He⁺ in a spherical cavity with a harmonic potential: hypervirial bounds

In atomic units, H = −½∇² − 2/r + 0.03125r² acts in the 3D continuum region r < 3, with ψ = 0 at r = 3. Use moments of the density to locate E, the second level with ℓ = 3, and its force on the wall at r = R = 3, meaning −∂E/∂R at fixed potential. Levels are counted within that sector.

Bounds, including intermediate ones, are rounded outwards (lower ones down, upper ones up). Gaps come from the printed numbers.

With r = 3x and e = 18E, u = r × (radial function) obeys −u″ + Qu = eu, where Q = 12/x² − 12/x + (81/16)x². Let ∫u² dx = 1 and w = u′(1)². For g(0) = 0, the commutator with g∂ + ∂g gives ⟨Dg⟩ = g(1)w, where Dg = ½g‴ + 2(e − Q)g′ − Q′g. So
  g = x: w = 2e + 12⟨1/x⟩ − (81/4)⟨x²⟩
  g = x²: w = 4e⟨x⟩ − 24⟨1/x⟩ + 36 − (243/8)⟨x³⟩
  g = x³: w = 6e⟨x²⟩ − 45 + 60⟨x⟩ − (81/2)⟨x⁴⟩
  g = x⁴: w = 8e⟨x³⟩ − 60⟨x⟩ + 84⟨x²⟩ − (405/8)⟨x⁵⟩
  g = x⁵: w = 10e⟨x⁴⟩ − 66⟨x²⟩ + 108⟨x³⟩ − (243/4)⟨x⁶⟩
  g = x⁶: w = 12e⟨x⁵⟩ − 60⟨x³⟩ + 132⟨x⁴⟩ − (567/8)⟨x⁷⟩
  g = x⁷: w = 14e⟨x⁶⟩ − 39⟨x⁴⟩ + 156⟨x⁵⟩ − 81⟨x⁸⟩
  g = x⁸: w = 16e⟨x⁷⟩ + 180⟨x⁶⟩ − (729/8)⟨x⁹⟩
If Dg > 0 inside and g(1) ≤ 0, the two sides have opposite signs, so no level has that e. Dg is linear in e, so checking two energies excludes all between. The windows below are placed knowing the levels, from local-energy bounds.

g = 14x − 201x² + 1230x³ − 4015x⁴ + 7391x⁵ − 7647x⁶ + 4138x⁷ − 910x⁸ has g(1) = 0 and
  x·Dg = e(28x − 804x² + 7380x³ − 32120x⁴ + 73910x⁵ − 91764x⁶ + 57932x⁷ − 14560x⁸) + 4992 − 62586x + 314700x² − (1650699/2)x³ + (10105227/8)x⁴ − 1220601x⁵ + (6790299/8)x⁶ − (2451213/4)x⁷ + (4335849/8)x⁸ − 335178x⁹ + (331695/4)x¹⁰.
At e = 46 that is 4992 − 61298x + 277716x² − (971739/2)x³ − (1714933/8)x⁴ + 2179259x⁵ − (26978853/8)x⁶ + (8208275/4)x⁷ − (1022231/8)x⁸ − 335178x⁹ + (331695/4)x¹⁰, which stays above 0.74 on 0 < x < 1, coming closest near x = 0.75.
At e = 58 that is 4992 − 60962x + 268068x² − (794619/2)x³ − (4798453/8)x⁴ + 3066179x⁵ − (35788197/8)x⁶ + (10989011/4)x⁷ − (2419991/8)x⁸ − 335178x⁹ + (331695/4)x¹⁰, which stays above 3.1 on 0 < x < 1, coming closest near x = 0.49.
This excludes 46 ≤ e ≤ 58.

g = 13x − 180x² + 1033x³ − 2976x⁴ + 3931x⁵ − 6916x⁷ + 8957x⁸ − 4874x⁹ + 1012x¹⁰ has g(1) = 0 and
  x·Dg = e(26x − 720x² + 6198x³ − 23808x⁴ + 39310x⁵ − 96824x⁷ + 143312x⁸ − 87732x⁹ + 20240x¹⁰) + 4476 − 52965x + 240540x² − (2038773/4)x³ + (860031/2)x⁴ + (455775/2)x⁵ − 928236x⁶ + (4324047/4)x⁷ − 848568x⁸ + 790932x⁹ − (6529653/8)x¹⁰ + (986985/2)x¹¹ − (225423/2)x¹².
At e = 63 that is 4476 − 51327x + 195180x² − (476877/4)x³ − (2139777/2)x⁴ + (5408835/2)x⁵ − 928236x⁶ − (20075601/4)x⁷ + 8180088x⁸ − 4736184x⁹ + (3671307/8)x¹⁰ + (986985/2)x¹¹ − (225423/2)x¹², which stays above 0.95 on 0 < x < 1, coming closest near x = 0.50.
At e = 67 that is 4476 − 51223x + 192300x² − (377709/4)x³ − (2330241/2)x⁴ + (5723315/2)x⁵ − 928236x⁶ − (21624785/4)x⁷ + 8753336x⁸ − 5087112x⁹ + (4318987/8)x¹⁰ + (986985/2)x¹¹ − (225423/2)x¹², which stays above 0.57 on 0 < x < 1, coming closest near x = 0.49.
This excludes 63 ≤ e ≤ 67.

Local-energy bounds show that the second level is the only one between e = 67 and 126, with the next Δ ≈ 76.0 higher. For each degree of g, linear programs extend chains of excluded windows inwards from those two values until the steps become small, each aimed part of the way to the known level and checked exactly. On what is left, any g with g(1) = 1 puts w between the extremes of Dg.
degree | new windows | e ≥ | e ≤ | gap/Δ | w ≥ | w ≤ | seconds
4 | 0 | 67 | 126 | 0.78 | – | – | 0.04
6 | 0 | 67 | 126 | 0.78 | – | – | 0.07
8 | 0 | 67 | 126 | 0.78 | – | – | 0.09
10 | 3 | 76 | 126 | 0.66 | – | – | 0.2
12 | 17 | 85 | 99 | 0.18 | 185 | 212 | 0.7
14 | 15 | 87.1 | 88.6 | 0.020 | 189.1 | 192.0 | 0.8
16 | 12 | 87.86 | 88.04 | 0.0024 | 190.62 | 190.98 | 0.9
The best of these give 4.881 ≤ E ≤ 4.892, and the force w/(2R³) = w/54 lies between 3.5300 and 3.5367.

The eigenfunction has e ≈ 87.9, ⟨1/x⟩ ≈ 1.910, ⟨x⟩ ≈ 0.5952 and ⟨x²⟩ ≈ 0.3962 (uncertified), so the first relation reads w ≈ 175.8 + 22.9 − 8.0 ≈ 191.